Order of two Bloch levels at k = (1/2, 1, 0) in a base-centred orthorhombic lattice with space group Amm2

A particle in the infinite continuum has H = −∇² + V, with

V = −C₁ + 1.5 C₂ − 2 C₃
C₁ = cos y sin z
C₂ = cos x cos y cos z
C₃ = cos x cos y sin z

The coordinates are the phases bᵢ·r of the conventional cell's reciprocal basis, so ∇² = ∂x² + 1.5∂y² + 2∂z², with energies in units of ħ²b₁²/2m. Reciprocal vectors G = (h, j, l) have integer entries with j + l even, and |G|² = h² + 1.5j² + 2l².

At Bloch vector k = (1/2, 1, 0), sector A is even under (x, y, z) → (−x, y, z) and (x, −y, z). Sector B is odd under (−x, −y, z) and (−x, y, z). Bound their lowest levels, E_A and E_B, and Δ = E_B − E_A.

Bounds are rounded outwards (lower ones down, upper ones up). Percentages, and bounds on Δ for this V, come from the printed numbers.

Term by term V ≥ −(1×1 + 1.5×1 + 2×1) = −4.5, and subdividing the cell proves V ≥ v = −3.36.

Sector A has symmetrized waves of kinetic energy 1.75, 2.25, 2.25, …, of which 14 are needed.

function | kinetic energy t | mean square
f₁ = cos(x/2) cos y | 1.75 | 1/4
f₂ = cos(x/2) cos z | 2.25 | 1/4
f₃ = cos(x/2) sin z | 2.25 | 1/4
f₄ = cos(3x/2) cos y | 3.75 | 1/4
f₅ = cos(3x/2) cos z | 4.25 | 1/4
f₆ = cos(3x/2) sin z | 4.25 | 1/4
f₇ = cos(x/2) cos 2y cos z | 8.25 | 1/8
f₈ = cos(x/2) cos 2y sin z | 8.25 | 1/8
f₉ = cos(x/2) cos y cos 2z | 9.75 | 1/8
f₁₀ = cos(x/2) cos y sin 2z | 9.75 | 1/8
f₁₁ = cos(3x/2) cos 2y cos z | 10.25 | 1/8
f₁₂ = cos(3x/2) cos 2y sin z | 10.25 | 1/8
f₁₃ = cos(3x/2) cos y cos 2z | 11.75 | 1/8
f₁₄ = cos(3x/2) cos y sin 2z | 11.75 | 1/8

C₁f₁ = (1/2) f₃ + (1/2) f₈
C₂f₁ = (1/4) f₂ + (1/4) f₅ + (1/4) f₇ + (1/4) f₁₁
C₃f₁ = (1/4) f₃ + (1/4) f₆ + (1/4) f₈ + (1/4) f₁₂
Vf₁ = 0.375 f₂ − f₃ + 0.375 f₅ − 0.5 f₆ + 0.375 f₇ − f₈ + 0.375 f₁₁ − 0.5 f₁₂
C₁f₃ = (1/2) f₁ − (1/2) f₉
C₂f₃ = (1/4) f₁₀ + (1/4) f₁₄
C₃f₃ = (1/4) f₁ + (1/4) f₄ − (1/4) f₉ − (1/4) f₁₃
Vf₃ = −f₁ − 0.5 f₄ + f₉ + 0.375 f₁₀ + 0.5 f₁₃ + 0.375 f₁₄

So f₁ has energy θ = 1.75, and squared couplings (after normalization) w₂ = 0.375² = 0.140625, w₃ = 1² = 1, w₅ = 0.375² = 0.140625, w₆ = 0.5² = 0.25, w₇ = 0.375²/2 = 0.0703125, w₈ = 1²/2 = 0.5, w₁₁ = 0.375²/2 = 0.0703125 and w₁₂ = 0.5²/2 = 0.125. Orthogonal to f₁ and f₃, H ≥ t + v ≥ 2.25 − 3.36 = −1.11. So E = −1.18 is a lower bound if the Schur complement of H − E on f₁ and f₃ is nonnegative. Each other function lowers that by at most the product of its couplings over t + v − E, which leaves 1/4 × [[a, b], [b, c]], with
a = 2.93 − 0.140625/0.07 − 0.390625/2.07 − 0.5703125/6.07 − 0.1953125/8.07 ≥ 0.614
c = 3.43 − 0.25/1.57 − 0.5703125/7.57 − 0.1953125/9.57 ≥ 3.175
b = −1
As a > 0 and ac ≥ b², E_A ≥ −1.18. From above, f₁ + u f₃ has energy (1.75 − 2 u + 2.25 u²)/(1 + u²), and u = 0.78 gives E_A ≤ 0.97.

Sector B starts at t = 1.75, 2.25, 2.25, …, of which 14 are needed.

function | t | mean square
g₁ = sin(x/2) cos y | 1.75 | 1/4
g₂ = sin(x/2) sin z | 2.25 | 1/4
g₃ = sin(x/2) cos z | 2.25 | 1/4
g₄ = sin(3x/2) cos y | 3.75 | 1/4
g₅ = sin(3x/2) sin z | 4.25 | 1/4
g₆ = sin(3x/2) cos z | 4.25 | 1/4
g₇ = sin(x/2) cos 2y sin z | 8.25 | 1/8
g₈ = sin(x/2) cos 2y cos z | 8.25 | 1/8
g₉ = sin(x/2) cos y sin 2z | 9.75 | 1/8
g₁₀ = sin(x/2) cos y cos 2z | 9.75 | 1/8
g₁₁ = sin(3x/2) cos 2y sin z | 10.25 | 1/8
g₁₂ = sin(3x/2) cos 2y cos z | 10.25 | 1/8
g₁₃ = sin(3x/2) cos y sin 2z | 11.75 | 1/8
g₁₄ = sin(3x/2) cos y cos 2z | 11.75 | 1/8

C₁g₁ = (1/2) g₂ + (1/2) g₇
C₂g₁ = −(1/4) g₃ + (1/4) g₆ − (1/4) g₈ + (1/4) g₁₂
C₃g₁ = −(1/4) g₂ + (1/4) g₅ − (1/4) g₇ + (1/4) g₁₁
Vg₁ = −0.375 g₃ − 0.5 g₅ + 0.375 g₆ − 0.375 g₈ − 0.5 g₁₁ + 0.375 g₁₂
C₁g₃ = (1/2) g₉
C₂g₃ = −(1/4) g₁ + (1/4) g₄ − (1/4) g₁₀ + (1/4) g₁₄
C₃g₃ = −(1/4) g₉ + (1/4) g₁₃
Vg₃ = −0.375 g₁ + 0.375 g₄ − 0.375 g₁₀ − 0.5 g₁₃ + 0.375 g₁₄

Here θ = 1.75, and w₃ = 0.375² = 0.140625, w₅ = 0.5² = 0.25, w₆ = 0.375² = 0.140625, w₈ = 0.375²/2 = 0.0703125, w₁₁ = 0.5²/2 = 0.125 and w₁₂ = 0.375²/2 = 0.0703125. Keeping g₁ and g₃, with E = −1.12 below 2.25 − 3.36:
a = 2.87 − 0.390625/2.01 − 0.0703125/6.01 − 0.1953125/8.01 ≥ 2.639
c = 3.37 − 0.140625/1.51 − 0.0703125/7.51 − 0.1953125/9.51 ≥ 3.246
b = −0.375
As a > 0 and ac ≥ b², E_B ≥ −1.12. From above, g₁ + u g₃ has energy (1.75 − 0.75 u + 2.25 u²)/(1 + u²), and u = 0.54 gives E_B ≤ 1.55.

So far −2.09 ≤ Δ ≤ 2.73, which leaves the order open. Now let P project on a sector's n functions of least kinetic energy, listed above or not. Ritz's upper bound ignores the rest. Schur's lower bound keeps the couplings to them, but lowers V to −3.36 among them. Aronszajn's lowers W = V + 3.36 ≥ 0 to WP(PWP)⁻¹PW, and also bounds the second level, which Temple's inequality needs.

sector | n | Ritz (upper) | Schur | Aronszajn | Temple | (upper − best lower)/splitting | time
A | 1 | 1.75 | −1.50 | −1.17 | no bound | 388% | 4 ms
A | 3 | 0.91 | 0.03 | 0.16 | no bound | 99.6% | 4 ms
A | 7 | 0.77 | 0.58 | 0.60 | 0.03 | 23% | 4 ms
A | 17 | 0.6488 | 0.6454 | 0.6456 | 0.6218 | 0.42% | 5 ms
A | 38 | 0.64636 | 0.64609 | 0.64609 | 0.64269 | 0.036% | 7 ms
A | 84 | 0.64612271 | 0.64612234 | 0.64612234 | 0.64611317 | 4.9×10⁻⁵% | 15 ms
B | 1 | 1.75 | −1.17 | −1.12 | no bound | 381% | 4 ms
B | 3 | 1.55 | 0.19 | 0.30 | no bound | 166% | 4 ms
B | 7 | 1.433 | 1.378 | 1.379 | 0.922 | 7.2% | 4 ms
B | 17 | 1.4001 | 1.3989 | 1.3989 | 1.3786 | 0.16% | 5 ms
B | 38 | 1.399196 | 1.399161 | 1.399161 | 1.398017 | 0.0046% | 7 ms
B | 84 | 1.39916587 | 1.39916584 | 1.39916584 | 1.39916490 | 4.0×10⁻⁶% | 14 ms

Hence 0.75304313 ≤ Δ ≤ 0.75304353, and A is lower. Among all the levels at this k (uncertified), E_A is band 1 and E_B is band 2.

First-order perturbation theory gives Δ = 0, missing the splitting. Second order gives 1.75 − 1.140625/0.5 − 0.390625/2.5 − 0.5703125/6.5 − 0.1953125/8.5 ≈ −0.798 for A, which is provably too low, by about 192% of |Δ|. For B it gives 1.75 − 0.140625/0.5 − 0.390625/2.5 − 0.0703125/6.5 − 0.1953125/8.5 ≈ 1.279, which is provably too low, by about 16% of |Δ|.

With λV in place of V, the two unrounded second-order sums predict Δ ≈ 2.077 λ².

λ | predicted | certified Δ
−1 | 2.08 | [0.753, 0.754]
0.25 | 0.130 | [0.104, 0.105]
0.5 | 0.519 | [0.301, 0.302]
1 | 2.08 | [0.753, 0.754]
2 | 8.31 | [1.77, 1.78]
4 | 33.2 | [3.43, 3.44]